# Decoupling the two spins with squares of Cholesky vectors: one C–Cl σ bond and two lone pairs of [Cl···CH₃···NHCH₃]⁻ with C1 1.88 Å from Cl and 2.67 Å from N

The reacting complex [Cl···CH₃···NHCH₃]⁻, with C1 1.88 Å from Cl and 2.67 Å from N, in a straight line. We keep 6 electrons in 4 localized RHF/6-31G orbitals, and freeze the other 38. Filled in the mean field: 1 = sp(N), 2 = p(N), 3 = σ(C1–Cl). Empty: 4 = σ*(C1–Cl). The exchange integrals (pq|pq) listed below are rounded up, to keep the repulsion positive.

H = Σ h_pq E_pq + ½ Σ (pq|rs) (E_pq E_rs − δ_qr E_ps), where E_pq = a†_p↑ a_q↑ + a†_p↓ a_q↓. It is defined by these rounded integrals, in units of 10 millihartree, with h_pq = h_qp and (pq|rs) = (qp|rs) = (rs|pq). Any others are zero.
h11 = −235, h22 = −201, h33 = −168, h44 = −119, h12 = −2, h13 = 2, h14 = −11, h23 = 2, h24 = −10, h34 = −11
(11|11) = 72, (11|22) = 57, (11|33) = 16, (11|44) = 21, (22|22) = 59, (22|33) = 15, (22|44) = 20, (33|33) = 56, (33|44) = 47, (44|44) = 52
(12|12) = 8, (13|13) = 1, (14|14) = 2, (23|23) = 1, (24|24) = 2, (34|34) = 12
(11|12) = −1, (11|14) = 6, (11|24) = 5, (11|34) = 4, (22|12) = −1, (22|14) = 4, (22|24) = 6, (22|34) = 3, (33|12) = 2, (33|14) = −3, (33|24) = −4, (33|34) = −3, (44|12) = 2, (44|13) = −1, (44|14) = −2, (44|23) = −1, (44|24) = −4, (44|34) = 7
(12|14) = 1, (12|34) = 1, (13|34) = −1, (14|24) = 1, (23|34) = −1

Proved bounds are rounded outwards, and the gaps between them come from the printed numbers. Means, estimates and other approximate numbers below are rounded one at a time, so a list of them can miss its exact total in the last digit, and one that shows as zero may just be small. The bounds and gains that are used to compare choices come from unrounded coefficients, so a proof with rounded ones can differ from them. Choices that are combined are tuned again together, so their gains do not simply add.

The aim is to bound the lowest energy E of 6 electrons from below. Every level has a state with three electrons of each spin. One spin then has 4 states, against 16 for both together. So the plan is to pay for the repulsion between opposite spins with squares, and to solve what is left for each spin exactly.

## A trial state

H is small enough to diagonalize numerically, so we use the ground state and its energy to choose a short trial state, allowing up to seven configurations and 26 determinants in all. For an upper bound, mix these configurations, where |2↑2↓⟩ means a†_1↑ a†_1↓ a†_2↑ a†_3↑ a†_3↓ a†_4↓ acting on the vacuum, and so on:
φ1 = |2220⟩
φ2 = |2202⟩
φ3 = |2↑2↓⟩ − |2↓2↑⟩
φ4 = |↑22↓⟩ − |↓22↑⟩
The determinant |2220⟩ has the energy −2·235 − 2·201 − 2·168 + 72 + 59 + 56 + 4·57 + 4·16 + 4·15 − 2·8 − 2·1 − 2·1 = −689. By the Slater–Condon rules, the lower triangle of ⟨φi|H + 689|φj⟩ is
φ1: 0
φ2: 12, 130
φ3: −4, 2, 64
φ4: −4, 2, 0, 100
Take ψ = 50 φ1 − 5 φ2 + 3 φ3 + 2 φ4. Then ⟨ψ|H + 689|ψ⟩ = −3874 and ⟨ψ|ψ⟩ = 2551, so E ≤ −689 − 3874/2551 ≤ −690.51.

## The repulsion between the spins

For one spin, let δn1 be the occupation of orbital 1 less its value in φ1, let T12 = a†_1 a_2 + a†_2 a_1, and so on, and let X_pq be δn_p for p = q and T_pq for p < q. Then
H = −363 + H↑ + H↓ + C, with C = Σ (pq|rs) X_pq↑ X_rs↓.
Here H↑ has all the terms that act only on up electrons, along with the mean field of the down electrons in φ1, and likewise H↓. Eliminate δn4, since the δn add up to zero, and factorize C by Cholesky's method, each time taking the largest remaining diagonal element among the T that excite φ1. With the vectors rounded, and their weights lowered to keep the rest positive,
C = 11.9 L1↑ L1↓ + 1.9 L2↑ L2↓ + 1.5 L3↑ L3↓ + C′
L1 = T34 − 0.25 δn1 − 0.33 δn2 − 0.83 δn3 + 0.08 T12 − 0.08 T13 − 0.08 T23
L2 = T14 + 4 δn1 + 3 δn2 − 0.5 δn3 + 0.5 T12 + 0.5 T24
L3 = T24 + 3.41 δn1 + 4.69 δn2 + 0.31 δn3 − 0.31 T12 + 0.03 T14
Exact elimination shows that the matrix of C′ is positive too, so C′ is a sum of more such terms.

## The plain squares

The square (L↑ + L↓)² shows that L↑ L↓ ≥ −½ L↑² − ½ L↓². Using this for every term cancels the repulsion within each spin too, and leaves each spin the one-electron operator
F = −171 + 13.5 δn1 + 26 δn2 − 29 δn3 + 23 δn4 − 1.5 T12 + 2 T13 + 1.5 T14 + 2 T23 + 3 T24 − 5 T34
Its lowest eigenvalue, rounded down and checked in exact arithmetic, gives Onsager's bound, E ≥ −363 − 2·175.89 = −714.78, which is about 24.27 below the upper bound. In φ1, each T_ia from a filled to an empty orbital has ⟨T_ia²⟩ = 1, so these squares have the mean Σ (ia|ia) = 2 + 2 + 12 = 16.

## Squares that nearly vanish

Let A be the anti-Hermitian partner of L, with a†_i a_a − a†_a a_i in place of each such T_ia, and no other terms. Then L + A annihilates φ1. For any w > 0 and any y,
w |L↑ + y A↑ + L↓/4w|² = ½ L↑ L↓ + w |L↑ + y A↑|² + L↓²/16w,
where |B|² = B†B, and the same square with the spins exchanged pays for the other half. The plain square has w = ¼ and y = 0. With y near 1, a larger w lowers φ1 less, but lowers the state that L excites more. Suppose that L has the weight K, and that the state excited by its first T lies Δ above φ1 in F. If nothing else mattered, the best values would be w = √(Δ² + K²)/4K and y = Δ/√(Δ² + K²), and would raise the bound by K + Δ − √(Δ² + K²).

That estimate takes each vector alone, and ignores all other states and terms. The last column is what each really adds to those above it, with every w and y tuned (computed, not proved).

| vector | K | Δ | estimated w | estimated gain | computed gain |
| --- | --- | --- | --- | --- | --- |
| L1 | 11.9 | 52 | 1.1 | 10.56 | 0.96 |
| L2 | 1.9 | 9.5 | 1.3 | 1.71 | 0.66 |
| L3 | 1.5 | −3 | no room | no room | 0.03 |

Treat L1, and keep the plain squares for the rest. Each spin is then left with the matrix F − Σ K (w |L + y A|² + L²/16w − ½ L²). Rounding can spoil the best w and y, so for a proof we tune them three times, with different safety margins, and keep the best rounded set.
Tuning gives (w, y) = (0.33, 0.77) for L1. With one spin's occupations written in a row, the diagonal elements of its matrix are then about
1110: −167.5, 1101: −127.8, 1011: −174.0, 0111: −161.5
Its lowest eigenvector has a weight of about 0.13 on the mean field, and its lowest eigenvalue is at least −175.41. So E ≥ −363 − 2·175.41 = −713.82.

The lower bound is at most 23.31 below the upper bound. Evaluating each nonnegative part in ψ shows where that slack lies.

| part | slack |
| --- | --- |
| the squares for L1 | 3.03 |
| the plain squares for the rest of C | 2.68 |
| each spin's matrix, above its lowest eigenvalue | 17.59 |
| rounding of the total and of the rows above | 0.01 |

## Recentring

Each spin can now move away from the mean field without paying for the repulsion between the two spins' displacements. To make it pay, measure each X from a new centre x. Then
C = Σ (pq|rs) [(X↑ − x)_pq (X↓ − x)_rs + x_pq (X↑ + X↓ − x)_rs].
Treat the first term as before, with the same A, and give each spin its own linear term and half of the constant. The best centres are the means of the X in the lowest state, or mixture of states, that results.

In the present eigenvector, the largest means are about −0.87 for δn2, 0.87 for δn4 and −0.67 for T24. With every vector treated, and the centres tuned to suit, going back to the plain square would lose about 1.25 for L2 and 1.30 for L3 (computed, not proved). So treat L2 and L3 too. For that choice, a numerical search leads to the centres −0.1 for δn2, −0.01 for δn3, 0.11 for δn4, −0.01 for T12, 0.07 for T14, −0.07 for T23, 0.09 for T24 and −0.01 for T34.
Tuning gives (w, y) = (0.9, 0.97) for L1, (w, y) = (0.32, 0.73) for L2 and (w, y) = (0.27, 0.6) for L3. With one spin's occupations written in a row, the diagonal elements of its matrix are then about
1110: −165.4, 1101: −159.2, 1011: −164.7, 0111: −153.1
Its lowest eigenvector has a weight of about 0.02 on the mean field, and its lowest eigenvalue is at least −165.44. So E ≥ −363 − 2·165.44 = −693.88.

The lower bound is at most 3.37 below the upper bound. Evaluating each nonnegative part in ψ shows where that slack lies.

| part | slack |
| --- | --- |
| the squares for L1 | 0.41 |
| the squares for L2 | 0.92 |
| the squares for L3 | 1.06 |
| the plain squares for the rest of C | 0.79 |
| each spin's matrix, above its lowest eigenvalue | 0.18 |
| rounding of the total and of the rows above | 0.01 |

## Result

So −693.88 ≤ E ≤ −690.51 is proved for this Hamiltonian. The window is 3.37 wide (about 34 millihartree), against the 1.51 by which the upper bound lies below the mean-field determinant. Diagonalizing in floating point gives E ≈ −690.56, which isn't part of the proof.

# The same method for one C–N σ bond and two lone pairs of [Cl···CH₃···NHCH₃]⁻ with C1 2.47 Å from Cl and 1.70 Å from N

The reacting complex [Cl···CH₃···NHCH₃]⁻, with C1 2.47 Å from Cl and 1.70 Å from N, in a straight line. We keep 6 electrons in 4 localized RHF/6-31G orbitals, and freeze the other 38. Filled in the mean field: 1 = σ(C1–N), 2 = sp(N), 3 = p(Cl). Empty: 4 = σ*(C1–N). The exchange integrals (pq|pq) listed below are rounded up, to keep the repulsion positive.

H = Σ h_pq E_pq + ½ Σ (pq|rs) (E_pq E_rs − δ_qr E_ps), where E_pq = a†_p↑ a_q↑ + a†_p↓ a_q↓. It is defined by these rounded integrals, in units of 10 millihartree, with h_pq = h_qp and (pq|rs) = (qp|rs) = (rs|pq). Any others are zero.
h11 = −244, h22 = −225, h33 = −124, h44 = −162, h12 = −17, h14 = 28, h23 = −1, h24 = 6, h34 = 10
(11|11) = 66, (11|22) = 51, (11|33) = 17, (11|44) = 56, (22|22) = 73, (22|33) = 13, (22|44) = 42, (33|33) = 50, (33|44) = 21, (44|44) = 58
(12|12) = 4, (13|13) = 1, (14|14) = 16, (24|24) = 3, (34|34) = 2
(11|12) = 2, (11|13) = 1, (11|14) = −9, (11|24) = −2, (11|34) = −5, (22|12) = 4, (22|13) = 2, (22|14) = −15, (22|24) = −1, (22|34) = −4, (33|14) = 3, (33|34) = 5, (44|12) = 1, (44|14) = 1, (44|24) = −2, (44|34) = −5
(12|14) = −1, (12|24) = −2, (13|14) = −2

The aim is to bound the lowest energy E of 6 electrons from below. Every level has a state with three electrons of each spin. One spin then has 4 states, against 16 for both together.

## A trial state

H is small enough to diagonalize numerically, so we use the ground state and its energy to choose a short trial state, allowing up to seven configurations and 26 determinants in all. For an upper bound, mix these configurations, where |↑22↓⟩ means a†_1↑ a†_2↑ a†_2↓ a†_3↑ a†_3↓ a†_4↓ acting on the vacuum, and so on:
φ1 = |2220⟩
φ2 = |0222⟩
φ3 = |↑22↓⟩ − |↓22↑⟩
φ4 = |2↑2↓⟩ − |2↓2↑⟩
φ5 = |22↑↓⟩ − |22↓↑⟩
φ6 = |↑↓22⟩ − |↓↑22⟩
φ7 = |2022⟩
The determinant |2220⟩ has the energy −2·244 − 2·225 − 2·124 + 66 + 73 + 50 + 4·51 + 4·17 + 4·13 − 2·4 − 2·1 = −683. By the Slater–Condon rules, the lower triangle of ⟨φi|H + 683|φj⟩ is
φ1: 0
φ2: 16, 136
φ3: −6, 14, 156
φ4: 4, 2, 20, 94
φ5: −2, 4, −10, 2, 106
φ6: 0, −22, −6, −30, 0, 242
φ7: 3, 4, 4, 2, 0, −26, 135
Take ψ = 50 φ1 − 6 φ2 + 3 φ3 − 3 φ4 + φ5 − φ6 − φ7. Then ⟨ψ|H + 683|ψ⟩ = −6807 and ⟨ψ|ψ⟩ = 2577, so E ≤ −683 − 6807/2577 ≤ −685.64.

## The repulsion between the spins

For one spin, let δn1 be the occupation of orbital 1 less its value in φ1, let T12 = a†_1 a_2 + a†_2 a_1, and so on, and let X_pq be δn_p for p = q and T_pq for p < q. Then
H = −351 + H↑ + H↓ + C, with C = Σ (pq|rs) X_pq↑ X_rs↓.
Eliminate δn4, since the δn add up to zero, and factorize C by Cholesky's method, each time taking the largest remaining diagonal element among the T that excite φ1. With the vectors rounded, and their weights lowered to keep the rest positive,
C = 15.9 L1↑ L1↓ + 2.9 L2↑ L2↓ + 1.9 L3↑ L3↓ + C′
L1 = T14 − 0.63 δn1 − δn2 + 0.13 δn3 − 0.06 T12 − 0.13 T13
L2 = T24 + 0.33 δn2 + 0.67 δn3 − 0.67 T12
L3 = T34 + 0.5 δn2 + 5 δn3
Exact elimination shows that the matrix of C′ is positive too, so C′ is a sum of more such terms.

## The plain squares

The square (L↑ + L↓)² shows that L↑ L↓ ≥ −½ L↑² − ½ L↓². Using this for every term cancels the repulsion within each spin too, and leaves each spin the one-electron operator
F = −176.5 − 19.5 δn1 + 9 δn2 + 9.5 δn3 + 36.5 δn4 − 8 T12 + 5.5 T13 − 9 T14 − T23 + 2 T24 + 3 T34
Its lowest eigenvalue, rounded down and checked in exact arithmetic, gives Onsager's bound, E ≥ −351 − 2·178.41 = −707.82, which is about 22.18 below the upper bound. In φ1, each T_ia from a filled to an empty orbital has ⟨T_ia²⟩ = 1, so these squares have the mean Σ (ia|ia) = 16 + 3 + 2 = 21.

## Squares that nearly vanish

The last column is what each really adds to those above it, with every w and y tuned (computed, not proved).

| vector | K | Δ | estimated w | estimated gain | computed gain |
| --- | --- | --- | --- | --- | --- |
| L1 | 15.9 | 56 | 0.9 | 13.69 | 11.56 |
| L2 | 2.9 | 27.5 | 2.4 | 2.75 | 2.44 |
| L3 | 1.9 | 27 | 3.6 | 1.83 | 1.49 |

Treat L1, L2 and L3, and keep the plain squares for the rest.
Tuning gives (w, y) = (0.47, 1) for L1, (w, y) = (0.49, 1.1) for L2 and (w, y) = (0.74, 0.72) for L3. With one spin's occupations written in a row, the diagonal elements of its matrix are then about
1110: −168.9, 1101: −168.5, 1011: −156.2, 0111: −145.4
Its lowest eigenvector has a weight of about 0.88 on the mean field, and its lowest eigenvalue is at least −170.67. So E ≥ −351 − 2·170.67 = −692.34.

The lower bound is at most 6.70 below the upper bound.

| part | slack |
| --- | --- |
| the squares for L1 | 1.90 |
| the squares for L2 | 0.80 |
| the squares for L3 | 0.35 |
| the plain squares for the rest of C | 0.62 |
| each spin's matrix, above its lowest eigenvalue | 3.02 |
| rounding of the total and of the rows above | 0.01 |

## Recentring

Each spin can now move away from the mean field without paying for the repulsion between the two spins' displacements. To make it pay, measure each X from a new centre x.

In the present eigenvector, the largest means are about 0.12 for δn4, 0.44 for T14 and −0.47 for T24. A numerical search leads to the centres −0.03 for δn1, −0.02 for δn2, −0.01 for δn3, 0.06 for δn4, 0.04 for T12, −0.03 for T13, 0.07 for T14, −0.13 for T24 and 0.01 for T34.
Tuning gives (w, y) = (0.74, 0.96) for L1, (w, y) = (0.9, 0.99) for L2 and (w, y) = (0.52, 0.97) for L3. With one spin's occupations written in a row, the diagonal elements of its matrix are then about
1110: −168.3, 1101: −158.5, 1011: −158.1, 0111: −159.1
Its lowest eigenvector has a weight of about 1.00 on the mean field, and its lowest eigenvalue is at least −168.37. So E ≥ −351 − 2·168.37 = −687.74.

The lower bound is at most 2.10 below the upper bound.

| part | slack |
| --- | --- |
| the squares for L1 | 0.43 |
| the squares for L2 | 0.39 |
| the squares for L3 | 0.40 |
| the plain squares for the rest of C | 0.64 |
| each spin's matrix, above its lowest eigenvalue | 0.23 |
| rounding of the total and of the rows above | 0.01 |

## Result

So −687.74 ≤ E ≤ −685.64 is proved for this Hamiltonian. The window is 2.10 wide (about 21 millihartree), against the 2.64 by which the upper bound lies below the mean-field determinant. Diagonalizing in floating point gives E ≈ −685.67, which isn't part of the proof.